Bounds without integrals for a linear-plus-quartic potential on the line

(a) A particle on the line has H = −d²/dx² + V with V = 9x⁴ + |x|/4 (ħ²/2m = 1). E₀ is its lowest energy. Enclose E₀ between the extremes of local energies.
(b) E₀ is its lowest energy among odd states. The rest is as in (a).

Bounds are rounded outwards (lower ones down, upper ones up). Gaps and percentages come from the rounded numbers as printed.

(a) The ground state has no node, so work among even states. By symmetry all formulas are written for x > 0.

The positive function φ = exp(−∫W dx) has the local energy U = Hφ/φ = V + W′ − W², and W(0) = 0 keeps it free of a kink. Barta's inequality gives E₀ ≥ inf U. If φ has finite energy, its energy is an average of U, so E₀ ≤ sup U too.

With W = ax, U = 9x⁴ − a²x² + x/4 + a, and inf U is largest near a = 2.12. For W = 2x,
  W′ = 2 and W² = 4x²
  U = 9x⁴ − 4x² + x/4 + 2
  U − 13/8 = 9x⁴ − 4x² + x/4 + 3/8 = (x − 1/2)²(9x² + 9x + 1/2) + (9/4)(x − 1/3)² ≥ 0
so E₀ ≥ 13/8 > 1.62.

With W = bx² + ax, U = (9 − b²)x⁴ − 2abx³ − a²x² + (2b + 1/4)x + a, and inf U is largest near a = 2.04 and b = 0.983. For W = x² + 2x,
  W′ = 2x + 2 and W² = x⁴ + 4x³ + 4x²
  U = 8x⁴ − 4x³ − 4x² + 9x/4 + 2
  U − 2 = 8x⁴ − 4x³ − 4x² + 9x/4 = 8x²(x − 1/2)² + 4x(x − 3/4)² ≥ 0
so E₀ ≥ 2.

The same form can make sup U small instead. For W = 3x² + x,
  W′ = 6x + 1 and W² = 9x⁴ + 6x³ + x²
  U = −6x³ − x² + 25x/4 + 1
  19/6 − U = 6x³ + x² − 25x/4 + 13/6 = 6x(x − 1/2)² + 7(x − 31/56)² + 29/1344 ≥ 0
so E₀ ≤ 19/6 < 3.17. Here φ = e^(−x³ − x²/2) decays.

So 2.00 ≤ E₀ ≤ 3.17, a gap of 51% of the zero-point energy. Numerically (uncertified) E₀ ≈ 2.290. On the same scale the lower bounds 1.62 and 2.00 miss it by 29% and 13%, and the upper by 38%.

(b) Writing ψ = xf(|x|) makes f a radial function in 3 dimensions, with ∇²f = f″ + 2f′/x and weight x². Below, x stands for |x|.

The positive function φ = exp(−∫W dx) has the local energy U = Hφ/φ = V + div W − W², where div W = W′ + 2W/x.

With W = bx² + ax, U = (9 − b²)x⁴ − 2abx³ − a²x² + (4b + 1/4)x + 3a, and inf U is largest near a = 2.53 and b = 1.02. For W = x² + 5x/2,
  div W = 4x + 15/2 and W² = x⁴ + 5x³ + 25x²/4
  U = 8x⁴ − 5x³ − 25x²/4 + 17x/4 + 15/2
  U − 15/2 = 8x⁴ − 5x³ − 25x²/4 + 17x/4 = x(x − 3/4)²(8x + 55/8) + (1/8)x(x − 7/4)² ≥ 0
so E₀ ≥ 15/2 = 7.5.

The same form can make sup U small instead. For W = 3x² + x,
  div W = 12x + 3 and W² = 9x⁴ + 6x³ + x²
  U = −6x³ − x² + 49x/4 + 3
  73/8 − U = 6x³ + x² − 49x/4 + 49/8 = 6x(x − 3/4)² + 10(x − 25/32)² + 11/512 ≥ 0
so E₀ ≤ 73/8 < 9.13. Here φ = e^(−x³ − x²/2) decays.

With W = kx² + bx + a, U = (9 − k²)x⁴ − 2bkx³ − (2ak + b²)x² + (−2ab + 4k + 1/4)x + 3b − a² + 2a/x, and inf U is largest near a = 0.239, b = 1.51 and k = 2.05. For W = 41x²/20 + 29x/20 + 11/40,
  div W = 41x/5 + 87/20 + 11/(20x) and W² = 1681x⁴/400 + 1189x³/200 + 323x²/100 + 319x/400 + 121/1600
  U = 1919x⁴/400 − 1189x³/200 − 323x²/100 + 3061x/400 + 6839/1600 + 11/(20x)
  x(U − 198/25) = 1919x⁵/400 − 1189x⁴/200 − 323x³/100 + 3061x²/400 − 5833x/1600 + 11/20 = (x − 4/5)²[(1919/400)x(x − 1/3)² + (3697/750)(x − 5/12)² + 6191x/230400 + 31/8640] + 10913x³/640000 + 3489x²/400000 ≥ 0
so E₀ ≥ 198/25 = 7.92.

So 7.92 ≤ E₀ ≤ 9.13, a gap of 15% of the height above the bottom of the well. Numerically (uncertified) E₀ ≈ 8.056. On the same scale the lower bounds 7.50 and 7.92 miss it by 6.9% and 1.7%, and the upper by 13%.